How much frustration a ferromagnet on an eight-coordinated tetragonal net survives, J = (−0.5, −1, J₃)

Spins 1/2 sit on an infinite eight-coordinated tetragonal net. Its 3D cell has four sites (A1 to A4), and A2(−1,0,−1) is A2 shifted by (−1,0,−1) cells. Each cell's 16 bonds form three symmetry classes:
class 1, J₁ = −0.5: A1–A2, A1–A2(−1,0,−1), A3–A4, A3–A4(1,0,1) (making chains)
class 2, J₂ = −1: A1–A3(−1,0,0), A1–A3(0,1,0), A1–A4, A1–A4(0,1,1), A2–A3, A2–A3(0,1,1), A2–A4(0,0,1), A2–A4(1,1,1) (making sheets)
class 3, J₃ > 0: A1–A1(1,1,1), A2–A2(0,1,0), A3–A3(1,0,0), A4–A4(0,0,1) (making chains)
H = Σ J Sᵢ·Sⱼ counts each bond once, with ħ = 1. Bound J₃*, the largest J₃ at which the fully polarized state is a ground state.

Bounds are rounded outwards (lower ones down, upper ones up), and a tiny safety margin can shift even round values. Gaps and percentages come from the printed bounds.

Let p₁, p₂, p₃ average the singlet projector Π = 1/4 − S·S by class. A cell's energy exceeds the polarized state's by 2p₁ + 8p₂ − 4J₃p₃. Three spins obey aΠ₁₂ + bΠ₂₃ ≥ Π₁₃/(1/a + 1/b) for a, b > 0, like conductances in series. The path A1–A4(0,1,1)–A3(0,1,1)–A1(1,1,1) spans a class-3 bond. Sharing each ferromagnetic coupling among that path's symmetry copies gives 1/2 to its one class-1 bond and 1 to each of its two class-2 bonds. So J₃* ≥ 1/(2 + 2 × 1) = 1/4.

To test a magnon, tilt the spins by small angles proportional to u = −1, 1, 1, −1 on A1, A2, A3, A4, changing sign with each step along the first, second or third axis. A bond's Π is then proportional to (Δu)², and by class Σ(Δu)² is 4 × 2² = 16, 0 and 4 × 2² = 16. So J₃* ≤ (0.5 × 16)/16 = 1/2 = 0.5.

Each of these optimized states lies below the polarized one for J₃ over its entry, by interval arithmetic.
state | J₃* ≤
eight unentangled spins, repeated by (1,1,0) (1,0,1) (0,1,1), with p₃ = 0.50 | 0.501
one 16-site cluster, repeated by (2,0,2) (1,1,0) (0,1,1), with p₃ = 0.55 | 0.470
one 16-site cluster joined by four 4-site gates, repeated by (2,2,0) (1,0,1) (0,1,1), with p₃ = 0.57 | 0.462
A search for compact bound states of two, three or four magnons found none that beats one magnon.

Spread the coefficients of 2p₁ + 8p₂ − 4J₃p₃ over a cluster to make an operator W, perhaps with added terms whose weights cancel over equivalent places. If W ≥ 0, then summing its symmetry copies shows that no state lies below the polarized one, so J₃* ≥ J₃. Here are six of 50 clusters tried with tuned weights, each the best trade-off of bound and simplicity in its size range, except V, picked as a weaker contrast:
I, a class-1 bond with four of its 14 neighbours: A1, A2, A3, A4, A3(−1,0,0), A4(0,0,1)
II, a square with four of its 20 neighbours: A1, A2, A2(0,1,0), A1(1,1,1), A3(0,1,0), A3(0,1,1), A4(0,1,1), A4(1,1,1)
III, a class-2 square with seven of its 20 neighbours: A1, A4, A2(−1,−1,−1), A3(−1,0,0), A2(−1,0,−1), A1(−1,−1,−1), A4(−1,0,0), A3(−1,0,−1), A3, A4(0,0,1), A2
IV, a class-2 square with eight of its 20 neighbours: A1, A4, A2(−1,−1,−1), A3(−1,0,0), A3, A4(0,0,1), A2(−1,0,−1), A1(−1,−1,−1), A2, A1(0,−1,0), A4(−1,0,0), A3(−1,0,−1)
V, a square with four of its 20 neighbours and four further sites: A1, A2, A2(0,1,0), A1(1,1,1), A3(0,1,0), A3(0,1,1), A4(0,1,1), A4(1,1,1), A4(0,1,0), A3(−1,1,0), A3(1,1,1), A4(1,1,2)
VI, a class-1 bond with eight of its 14 neighbours and four further sites: A1, A2, A2(0,1,0), A1(1,1,1), A1(1,0,1), A2(−1,0,−1), A3(0,1,0), A3(0,1,1), A4(0,1,1), A4(1,1,1), A4(0,1,0), A3(−1,1,0), A3(1,1,1), A4(1,1,2)
The table has the best J₃ at which a search by Newton's method certified each, to 0.001, with the number of free weights in brackets.
cluster | sites | equal weights | tuned weights | added pair terms | added four-site terms | gap relative to 0.462 | seconds
I | 6 | 0.333 | 0.333 (1) | none free | none free | 28% | 0.3
II | 8 | 0.343 | 0.351 (1) | 0.357 (2) | none free | 23% | 1
III | 11 | 0.331 | 0.379 (10) | 0.390 (24) | not run | 16% | 4
IV | 12 | 0.350 | 0.382 (2) | 0.393 (5) | not run | 15% | 2
V | 12 | 0.249 | 0.376 (3) | 0.382 (6) | not run | 17% | 3
VI | 14 | 0.361 | 0.387 (7) | 0.392 (18) | not run | 15% | 24

At J₃ = 0.38, number the sites of IV from 1 to 12 and share out these weights evenly:
Π, class 1, total 2: 1.4 over 1–7, 2–5, 3–8, 4–6; 0.6 over 1–9, 2–12, 3–10, 4–11
Π, class 2, total 8: 5.8 over 1–2, 1–4, 2–3, 3–4; 2.2 over 5–9, 5–10, 6–9, 6–10, 7–11, 7–12, 8–11, 8–12
Π, class 3, total −1.52: −1.52 over 1–8, 2–6, 3–7, 4–5
Interval Cholesky factorization proves W ≥ 0.0046 outside the polarized multiplet, where it vanishes, so J₃* ≥ 0.38. The table's 0.382 comes from a separate certificate at that J₃, with the weights tuned to seven decimals.

The best lower bound is the table's entry for IV with added pair terms, whose certificate isn't printed. So 0.393 ≤ J₃* ≤ 0.462. Cluster IV closes 67% of the distance from 0.25 to 0.462. The softest single magnon found would put the threshold at 0.500, which the state of one 16-site cluster joined by four 4-site gates proves too high by at least 0.038.